A lower bound from overlapping impurity models for 1,5-naphthyridine in the Hubbard model

The molecule is C₈H₆N₂, with the SMILES c1cnc2cccnc2c1. Its 10 heavy atoms, numbered in that order, have one π orbital each, and the 11 bonds are 1–2–…–10, 1–10 and 4–9. The Hamiltonian is H = −t Σ hᵢⱼ + Σ εᵢnᵢ + U Σ nᵢ↑nᵢ↓, where hᵢⱼ = Σσ (c†ᵢσ cⱼσ + h.c.) hops along a bond. Here t = 1 and U = 4, so energies are in units of t. The site energy εᵢ is −0.5 on nitrogens 3 and 8, and 0 elsewhere.

We bound E₀, the lowest energy of this finite lattice model with 10 π electrons, by writing H as small impurity models plus free electrons.

Bounds are rounded outwards (lower ones down, upper ones up). Gaps and their percentages come from the printed numbers.

The Hückel levels are −2.410, −1.746, −1.430, −1, −0.807, 0.450, 1, 1.141, 1.577 and 2.226, so 10 free electrons close a shell below a gap of 1.257. The best determinant found, which breaks spin symmetry with |n↑ − n↓| up to 0.77, gives −6.138 and a Lanczos vector of spin 0 over 63,504 determinants gives E₀ ≤ −7.406. The difference, 1.268, serves as the correlation energy.

Let P be the spin-summed density matrix of free electrons at a temperature τ. For τ = 1, the best of seven tried for single atoms, the chemical potential is −0.10 and the occupations, each rounded from its full value, are 1.82, 1.68, 1.58, 1.42, 1.34, 0.73, 0.50, 0.45, 0.31 and 0.18. In P, atom i is tied to just one other orbital, its bath fᵢ ∝ Σ Pᵢⱼcⱼ over j ≠ i. Since 4n↑n↓ = 2(n − 1)² + 2(n − 1), we take from H, for each atom, the two-orbital piece 2(nᵢ − 1)² − vΣσ(c†ᵢσfᵢσ + h.c.) + a(nᵢ − 1) + b(Σσ f†ᵢσfᵢσ − 1), with fᵢ normalized. What remains has no interaction, and the lowest energies of all the parts add up to a lower bound, although the fᵢ overlap. A piece's lowest energy is taken over all electron numbers. Below, fᵢ is row i of 100P, rounded and without its smallest entries, for the first of the equivalent atoms; v, a and b are tuned; and the slack is the piece's mean in the symmetry-averaged trial state less its bound.

atoms | fᵢ ∝ | v | a | b | energy ≥ | slack
1, 6 | 41c₂ + 41c₁₀ − 5c₄ − 2c₈ | 0.63 | 0.17 | 0.09 | −0.6091 | 0.099
2, 7 | 41c₁ + 41c₃ − 5c₉ − 2c₅ | 0.6 | 0.17 | 0.08 | −0.5627 | 0.099
3, 8 | 41c₂ + 38c₄ − 5c₁₀ − 2c₆ − 2c₈ | 0.6 | −0.3 | 0.07 | −0.5718 | 0.111
4, 9 | 39c₅ + 38c₃ + 36c₉ − 5c₁ − 5c₇ | 0.75 | 0.16 | 0.08 | −0.8033 | 0.138
5, 10 | 41c₆ + 39c₄ − 5c₈ − 2c₂ − 2c₁₀ | 0.59 | 0.21 | 0.1 | −0.5476 | 0.111

The 10 pieces add up to at least −6.189. H's one-body matrix less theirs has eigenvalues e = −0.856, −0.495, −0.336, −0.219, −0.216, −0.214 (twice), −0.208, −0.094 and 0.193, and the remainder is Σ e(n − 1) over those orbitals, plus Σεᵢ + (U/2)(10 − 10) = −1. With 10 electrons Σ e(n − 1) is at least −1.585, so E₀ ≥ −1 − 1.585 − 6.189 = −8.774. The 10 pieces' slacks add up to 1.116, which is 82% of the 1.368 between this and the upper bound. The pieces take so much hopping that the gap at the Fermi level shrinks from 1.257 to almost nothing in the remainder.

With P unrounded, τ sets how far the baths reach. A piece can also be a bond with its baths (orthogonalized to it and each other), any one-body terms and tuned shares of U. Each bound is found and verified in about 0.2 s for atoms and 1.1 s for bonds, and gaps are shares of the correlation energy.

τ | neighbours' share of Σ Pᵢⱼ², i ≠ j | E₀ ≥ from 10 atoms | gap | E₀ ≥ from 11 bonds | gap
0.1 | 86% | −9.667 | 178% | −8.682 | 101%
0.2 | 88% | −9.557 | 170% | −8.596 | 94%
0.3 | 90% | −9.354 | 154% | −8.413 | 79%
0.5 | 95% | −9.007 | 126% | −8.075 | 53%
0.7 | 97% | −8.843 | 113% | −7.922 | 41%
1 | 99% | −8.780 | 108% | −7.820 | 33%
2 | 99.9% | −8.822 | 112% | −7.995 | 46%

At τ = 1, the 14 connected triples with their baths (up to six orbitals, 39 s) give E₀ ≥ −7.611, a gap of 16%. Without baths, the bounds and gaps are −14.684 (574%) for atoms, −12.226 (380%) for bonds, −9.359 (154%) for triples and −8.231 (65%) for connected sets of four. At best, −7.611 ≤ E₀ ≤ −7.406. At other U, the best of those temperatures give:

U | best determinant | E₀ ≤ | τ | E₀ ≥ from atoms | gap | τ | E₀ ≥ from bonds | gap
0.5 | −13.5244 | −13.5643 | 0.2 | −13.6268 | 157% | 0.1 | −13.5848 | 51%
1 | −12.264 | −12.425 | 0.3 | −12.651 | 140% | 0.2 | −12.504 | 49%
2 | −9.750 | −10.402 | 0.5 | −11.071 | 103% | 0.7 | −10.624 | 34%
8 | −3.700 | −4.580 | 2 | −6.008 | 162% | 2 | −4.975 | 45%